Sums of squares for the gap of a 5-state chain with a matrix-product ground state

On an infinite chain with the states |0⟩, |1⟩, |2⟩, |3⟩, |4⟩, Ω has amplitudes ⋯A(s₁)A(s₂)⋯, where
A(0) = [[1,0,0], [0,1,0], [0,0,−1]]
A(1) = [[0,0,2], [−2,0,0], [0,2,0]]
A(2) = [[0,0,1], [2,0,0], [0,1,0]]
A(3) = [[0,2,0], [0,0,1], [1,0,0]]
A(4) = [[0,0,1], [1,0,0], [0,−2,0]]
In H = Σhᵢ, each h projects 2 adjacent sites on the kernel of their density matrix in Ω. Bound the bulk gap Δ.

All bounds are rounded outwards (lower ones down, upper ones up). The percentage width comes from the printed bounds, as does the percentage after “at least”, which is rounded down.

The entries of A(s₁)A(s₂) give the 2-site states that occur in Ω:
(1,1): |00⟩ + 2|13⟩ + |23⟩ − 4|31⟩ + 4|32⟩ + 2|34⟩ + |43⟩
(1,2): 2|03⟩ + 4|11⟩ + 2|12⟩ − 4|14⟩ + 2|21⟩ + |22⟩ − 2|24⟩ + 2|30⟩ + 2|41⟩ + |42⟩ − 2|44⟩
(1,3): 2|01⟩ + |02⟩ + |04⟩ − 2|10⟩ − |20⟩ + 2|33⟩ − |40⟩
(2,1): −2|01⟩ + 2|02⟩ + |04⟩ − 2|10⟩ + 2|20⟩ + |33⟩ + |40⟩
(2,2): |00⟩ − 4|13⟩ + 4|23⟩ + 2|31⟩ + |32⟩ − 2|34⟩ + 2|43⟩
(2,3): |03⟩ − 4|11⟩ − 2|12⟩ − 2|14⟩ + 4|21⟩ + 2|22⟩ + 2|24⟩ − |30⟩ + 2|41⟩ + |42⟩ + |44⟩
(3,1): −|03⟩ − 4|11⟩ + 4|12⟩ + 2|14⟩ − 2|21⟩ + 2|22⟩ + |24⟩ + |30⟩ + 4|41⟩ − 4|42⟩ − 2|44⟩
(3,2): −2|01⟩ − |02⟩ + 2|04⟩ + 2|10⟩ + |20⟩ + 2|33⟩ − 2|40⟩
(3,3): |00⟩ + 2|13⟩ + |23⟩ + 2|31⟩ + |32⟩ + |34⟩ − 2|43⟩
They span 9 of 25 dimensions. Products of length 2 span all 3×3 matrices and 3 sites have exactly 9 zero-energy states. So on any longer stretch those differ only by their end indices, and Ω is the infinite chain's only one. The range of h, split into the parts P that it does not mix, is the orthogonal complement, spanned by these vectors:
P₁: |13⟩ + 2|23⟩ − |31⟩ − 2|32⟩; |00⟩ + |13⟩ − |23⟩ + |32⟩ − 3|34⟩; |00⟩ + 2|13⟩ + |31⟩ − |32⟩ + 3|43⟩; 4|00⟩ − |13⟩ − 2|23⟩
P₂: |01⟩ + |02⟩ + |10⟩ + |20⟩; |01⟩ − |02⟩ + |04⟩ + |20⟩ + |40⟩; |02⟩ + |04⟩ + |10⟩ − |20⟩ + |40⟩; 2|02⟩ + 4|04⟩ − |10⟩ − 6|33⟩ − 4|40⟩
P₃: |03⟩ − |11⟩ − |24⟩ − |41⟩ − |44⟩; 2|03⟩ + |14⟩; |14⟩ + |21⟩ − |24⟩ − |30⟩ − |44⟩; |03⟩ − |21⟩ − |22⟩ + |24⟩ + |41⟩ + |42⟩; |03⟩ + |12⟩ + |21⟩ − |22⟩ + |24⟩ − |41⟩ − |42⟩; |03⟩ + |12⟩ − |21⟩ + |22⟩ − |30⟩ + |42⟩ + |44⟩; |14⟩ + |22⟩ + 2|30⟩ + |42⟩ + |44⟩; |03⟩ − |22⟩ − |24⟩ + |41⟩ − |42⟩ + 2|44⟩

The transfer map E(X) = ΣA(s)XA(s)ᵀ is [[1,4,6], [9,1,1], [1,9,1]] on X₁₁,X₂₂,X₃₃ and [[1,2,−1], [−4,−1,1], [2,3,−1]] on X₁₂,X₂₃,X₃₁ (likewise transposed). From (x − 11)(x² + 8x + 40)(x³ + x² + 6x − 4)² = 0 its top eigenvalue is λ = 11, with left eigenvector L = diag(91, 94, 64) and right R = diag(1, 1, 1). The next in modulus is 6.325e^(±0.72πi), so the correlation length is 1.81.

One site has density matrix [[249,0,0,0,0], [0,996,−66,0,−262], [0,−66,531,0,151], [0,0,0,522,0], [0,−262,151,0,441]]/2739. A single mode Σₓe^(ikx)(Oₓ − ⟨O⟩)Ω is orthogonal to Ω, so Δ is at most its energy f/S, where f and S are the Fourier sums over all x of ⟨O₀†HOₓ⟩ and of the connected Cₓ = ⟨O₀†Oₓ⟩. Cₓ and S come from unrounded values. The 9 best distinct bounds from the |s⟩⟨t|, with k the best multiple of π/2 or π/3 for each O:
O | ⟨O⟩ | C₀, C₁, C₂ | f | k | S | Δ ≤
|0⟩⟨0| | 1/11 | 10/121, 0, 0 | 0.10826 − 0.036701 cos k | 0 | 10/121 | 0.866
|1⟩⟨0| | 0 | 1/11, −0.00810, −0.00162 | 0.07542 − 0.003408 cos k | 2π/3 | 0.1026 | 0.752
|1⟩⟨2| | −2/83 | 0.193, −0.0305, −0.00971 | 0.1605 + 0.009269 cos k | 2π/3 | 0.2821 | 0.553
|1⟩⟨3| | 0 | 174/913, −0.0406, −0.00111 | 0.1525 − 0.02578 cos k | π | 724/2739 | 0.675
|1⟩⟨4| | −0.0957 | 0.152, −0.0288, −0.0124 | 0.1451 − 0.009449 cos k | 2π/3 | 0.2459 | 0.610
|3⟩⟨0| | 0 | 1/11, 0.00684, −0.00225 | 0.08248 + 0.01351 cos k | π/2 | 0.09569 | 0.862
|3⟩⟨1| | 0 | 4/11, −0.0406, −0.00111 | 0.3458 − 0.01947 cos k | π | 0.4374 | 0.836
|3⟩⟨2| | 0 | 177/913, 0.0267, 0.00179 | 0.1908 + 0.02613 cos k | 0 | 0.2492 | 0.871
|3⟩⟨3| | 174/913 | 0.154, −0.0126, 0.0121 | 0.132 − 0.0462 cos k | 0 | 0.145 | 0.592
Optimizing a plane wave of one tensor B that replaces the A's on 1, 2, 3 sites (36, 180, 900 parameters, 5 s) gives Δ ≤ 0.0807, 0.0710, 0.0700 at k = 35π/48.

Lower bounds. Let εₘ be the least nonzero level of m consecutive terms with open ends. Terms more than 1 apart commute, so their products are ≥ 0, and ‖h‖ ≤ 1. Squaring the block and adding its translates, as Knabe did, then gives Δ ≥ (mεₘ − 1)/(m − 1), which no length below makes positive. More flexibly, a semidefinite program makes Σᵢⱼhᵢhⱼ/(m − |i − j|) − γΣhᵢ/m + Y⊗1 − 1⊗Y ≥ 0 on the block, where Y acts on the excited states of m − 1 terms, within each class of strings that they connect. Over all translates Y cancels and only distant products are missing, so H² ≥ γH and Δ ≥ γ.
m | largest matrix | εₘ ≥ | unknowns in Y | γ | seconds
2 | 47 | 0.1075 | 56 | fails (≈ −0.52) | 0.06
3 | 219 | 0.0966 | 2322 | 0.0358 | 5

What mattered at m = 3. Each version of that inequality is limited by a worst block state (uncertified), whose products at distance 0, 1, … add up to about the best γ, in units of its energy. With Y = 0 it has 24, 53, 23% of its energy on successive terms, whereas Y forces equal shares.
version | % of its energy in the leading parts of h | products by distance | γ
Y = 0 | P₁: 47, P₃: 34, P₂: 19 | 1.000, −1.373, 0.069 | none
no products beyond distance 1 | P₃: 42, P₂: 35, P₁: 23 | 1.000, −1.204 | none
full | P₂: 44, P₃: 31, P₁: 25 | 1.0000, −1.0291, 0.0649 | 0.0358
The best trial state puts 31, 39, 30% of its energy in P₁, P₂, P₃.

So 0.0358 ≤ Δ ≤ 0.0700, a width of 49% of the upper bound. The level ε₃ exceeds Δ by at least 38%. A ring of 6 sites has gap 0.0713 (uncertified), but these bounds are for the infinite chain.